The inverse-distance sum at F in GeF⁺ from energy bounds alone

GeF⁺ has a bond of 1.69 Å, with z pointing from Ge to F. Ĥ is the Coulomb Hamiltonian of 10 electrons (30 more are frozen) in 8 orbitals: 8σ² 9σ² 4π⁴ 10σ² of Hartree–Fock (RHF) in cc-pVTZ, and the 3 virtual combinations closest to the STO-3G space. Its rounded integrals define a finite-basis problem, not the continuum one. Energies are in mEh, with totals counted from E(RHF) = −2174.628 Eh. The Fock levels are 8σ −1813 (83% on F), 9σ −997 (68% on F), 4π −894 (94% on F), 10σ −759 (79% on Ge), 5π −198 (95% on Ge) and 11σ 48 (79% on Ge). Percentages are uncertified weights of orbitals on atoms and, below, of vectors in excitations i → a of the RHF determinant (only the largest are listed).

ψ is the lowest of 328 ¹A₁ states (in C₂v), and A is the inverse-distance sum at F, Σ1/r over the active electrons, with r measured from the F nucleus (in a₀⁻¹). Operators are projected on these states. Enclose ⟨A⟩ in ψ from the concavity of the lowest energy of Ĥ + λA, using a sharp floor under the second level and these trial states, found anew at each λ in fixed orbitals: configuration interaction truncated by excitation rank. Bounds are rounded outwards. Widths are taken from the printed bounds; other table entries, intermediate steps and diagnostics use unrounded values.

As exceptions, the worked example's bounds on ⟨A⟩, its δ, each λ* and ratios quoted in the text come from the printed numbers. The Ritz bound U is rounded up, and Temple's L down.

Shell by shell, RHF gives 2×1.320 (8σ) + 2×0.962 (9σ) + 4×1.179 (4π) + 2×0.453 (10σ) ≈ 10.19. A's spectrum lies between A₋ = 4.82 and A₊ = 11.18. With ψ as a trial state, the lowest ¹A₁ level of Ĥ + λ(A − 10.19) obeys E₀(λ) ≤ E₀(0) + λ(⟨A⟩ − 10.19). So ⟨A⟩ is enclosed by a Ritz bound U ≥ E₀(0) and Temple's L = E − σ²/(β − E) ≤ E₀(±λ), where E and σ are a trial state's mean energy and spread. β is the second level (at λ = 0, 86% 4π → 5π) rounded down, and is proved by an untimed Cholesky factorization after lifting the lowest state. λ is in mEh per a₀⁻¹.

CISDT (127 functions) has U = −50.38. At λ = 100, L = −64.674 − 48.715²/(219 + 64.674) ≈ −73.04, so ⟨A⟩ ≥ 10.19 + (−73.04 + 50.38)/100 ≈ 9.96. At λ = −100, L = −48.750 − 42.156²/(320 + 48.750) ≈ −53.57, so ⟨A⟩ ≤ 10.19 + (−50.38 + 53.57)/100 ≈ 10.23.
λ | E | σ | β | L | ⟨A⟩
−500 | −143.47 | 26.1 | 390 | −144.75 | ≤ 10.38
−200 | −58.62 | 39.0 | 364 | −62.22 | ≤ 10.25
−100 | −48.75 | 42.2 | 320 | −53.57 | ≤ 10.23
−50 | −48.05 | 43.5 | 297 | −53.55 | ≤ 10.26
−20 | −49.08 | 44.4 | 282 | −55.03 | ≤ 10.43
0 | −50.39 | 45.0 | 272 | −56.66 | –
20 | −52.20 | 45.6 | 262 | −58.82 | ≥ 9.76
50 | −55.89 | 46.6 | 246 | −63.09 | ≥ 9.93
100 | −64.67 | 48.7 | 219 | −73.04 | ≥ 9.96
200 | −92.47 | 54.4 | 160 | −104.20 | ≥ 9.92
500 | −261.37 | 71.1 | −62 | −286.76 | ≥ 9.71

Summed over excited states, the uncertified curvature −E₀″(0) is χ = 2×0.218²/365 (73% 4π → 5π) + 2×0.335²/581 (60% 10σ → 11σ) + 2×0.355²/679 (68% 9σ → 11σ) + 2×0.271²/1465 (58% 8σ → 11σ) + … ≈ 0.00127. If the uncertainty δ = U − L(0) = 6.28 and χ stayed constant, ±λ would give a width of 2δ/λ + χλ, which is least, 0.25, at λ* = √(12.56/0.00127) ≈ 99. Of the actual 0.27, rounding aside, about 49% comes from curvature, 44% from the errors of L and the rest from the error of U.

For each trial space, trying round λ in a range set by λ*, the excitation gap and A's spread, and with the width in units of 0.0771, the distance from RHF's 10.1876 to the uncertified true 10.1105:
trial | dimension | ms each | δ | λ* | best λ tried | lower | upper | width
RHF | 1 | <0.1 | 220 | 590 | 200, −500 | 7.6 | A₊ | 46
CISD | 44 | 0.6 | 28 | 210 | ±200 | 9.82 | 10.34 | 6.7
CISDT | 127 | 1 | 6.3 | 99 | ±100 | 9.96 | 10.23 | 3.5
CISDTQ | 251 | 4 | 0.36 | 24 | ±20 | 10.078 | 10.141 | 0.82
CISDTQ5 | 309 | 6 | 0.0090 | 3.8 | ±5 | 10.1054 | 10.1154 | 0.13

From CISDT to CISDTQ5, δ shrinks 700-fold and the width 27-fold. The RHF value, 10.18758, is first excluded by CISDTQ, and CISDTQ5 proves that correlation in this space lowers ⟨A⟩ by 0.0721 to 0.0822 a₀⁻¹. Of the uncertified shift, −0.0771, changes of occupation (chiefly 9σ −0.019, 4π −0.028, 10σ −0.060, 5π +0.082 and 11σ +0.027) supply −0.0374. The other −0.0397 is off-diagonal, A_pq times the density matrix, with its largest terms from 4π–5π (4×0.224×(−0.0590) ≈ −0.053), 10σ–11σ (2×0.244×0.0281 ≈ 0.014) and 9σ–11σ (2×0.232×(−0.0261) ≈ −0.012).

Varying Ge–F, with new orbitals but λ kept near its best value above, CISDTQ5 gives:
Ge–F | RHF value | β − U | δ | λ | lower | upper
1.69 Å | 10.188 | 323 | 0.0090 | ±5 | 10.1054 | 10.1154
2.00 Å | 10.205 | 211 | 0.0057 | ±2 | 10.0865 | 10.0952
2.30 Å | 10.132 | 132 | 0.016 | ±5 | 9.959 | 9.974
2.70 Å | 10.045 | 64 | 0.029 | ±5 | 9.764 | 9.785

So ⟨A⟩ falls at each step from 1.69 Å to 2.70 Å.